An exciton in a polarizable monolayer

The Rytova–Keldysh attraction with screening length r₀ = 1 is v = ∫₀^∞ e^(−t) dt/√(r² + t²). In excitonic units the relative motion in the continuum plane has H = −½∇² + V, with V = −v. Enclose E, the third level with angular momentum m = 1.

Bounds are rounded outwards (lower ones down, upper ones up), and coefficients so as to lower each tangent and raise the parabola. Gaps and percentages come from the printed numbers.

On radial functions, with measure r dr, H = −½(d²/dr² + (1/r)d/dr) + 0.5/r² + V. Near 0, v ≈ ln(1.123/r) + r, and far out v ≈ 1/r − 1/r³. Since V ≥ −1/r, the Coulomb level with two nodes, n = 7/2, gives E ≥ −1²/(2·3.5²) = −2/49. V is convex in 1/r, so it lies above its tangent at r = 12, −0.00104 − 0.981/r. Hence E ≥ −0.00104 − 0.981²/(2·3.5²) ≥ −0.04033. V is concave in r², so it lies below the parabola −0.04049 + 0.00000985r² that touches at r = 37. Its frequency is ω = √0.0000197, so E ≤ −0.04049 + 6ω ≤ −0.01385.

Some values, each from the unrounded v:
r | r·v | V | tangent | parabola
0.6 | 0.637 | −1.06 | −1.64 | −0.0405
2 | 0.881 | −0.441 | −0.492 | −0.0405
5 | 0.968 | −0.194 | −0.197 | −0.0402
10 | 0.991 | −0.0991 | −0.0991 | −0.0395
20 | 0.998 | −0.0499 | −0.0501 | −0.0366
30 | 0.999 | −0.0333 | −0.0337 | −0.0316
50 | 1.00 | −0.0200 | −0.0207 | −0.0159
100 | 1.00 | −0.0100 | −0.0109 | 0.0580

Temple's E ≥ ⟨H⟩ − variance/(ρ − ⟨H⟩) needs a floor ρ under all but three levels of m = 1. The tangent at r = 20, with n = 9/2, gives −0.00024 − 0.9928²/(2·4.5²) ≥ −0.02458. That is used as ρ.

Lehmann's and Ritz's bounds from r (1 + αr)exp(−αr), with a geometric sequence of α chosen afresh in each row. The moments (uncertified) are Ritz's, and the variance is that of the mixture with the highest Temple bound. Gaps are relative to the binding at the best upper bound.
functions | first α | ratio | ⟨r⟩ | ⟨v⟩ | variance | lower | upper | gap/binding | seconds, given the α
3 | 0.15 | 2 | 24.2 | 0.0552 | 5.1e-5 | −0.0404 | −0.0356 | 0.13 | 0.02
4 | 0.2 | 1.5 | 20.7 | 0.0681 | 4.8e-5 | −0.0409 | −0.0368 | 0.11 | 0.02
5 | 0.2 | 1.5 | 20.8 | 0.0677 | 1.3e-5 | −0.03771 | −0.03681 | 0.024 | 0.03
7 | 0.2 | 1.5 | 20.5 | 0.0687 | 3.0e-6 | −0.03703 | −0.03685 | 0.0049 | 0.03
10 | 0.09 | 1.5 | 19.9 | 0.0702 | 2.0e-7 | −0.036964 | −0.036948 | 4.3e-4 | 0.04
14 | 0.04 | 1.5 | 19.9 | 0.0703 | 2.7e-8 | −0.0369530 | −0.0369508 | 6.0e-5 | 0.06
19 | 0.1 | 1.3 | 19.8 | 0.0703 | 7.4e-10 | −0.036951491 | −0.036951434 | 1.5e-6 | 0.08

So −0.036951491 ≤ E ≤ −0.036951434. Half of the variance comes from r < 2.2 with three functions, and from r < 0.58 with 19. Relative to the binding energy, the earlier lower bounds fall short of the best upper one by 10% (Coulomb) and 9.1% (tangent). With reduced mass 0.2 and mean permittivity 4.5, the units are 1.19 nm and 269 meV, and the binding is about 9.94 meV.

Varying r₀:
r₀ | tangent | parabola | lower | upper
0.35 | −0.04076 | −0.01387 | −0.039579 | −0.039573
0.7 | −0.04057 | −0.01386 | −0.038087 | −0.038084
1 | −0.04033 | −0.01385 | −0.036952 | −0.036951
1.4 | −0.03991 | −0.01383 | −0.035628 | −0.035624
2.8 | −0.038 | −0.01372 | −0.032077 | −0.032075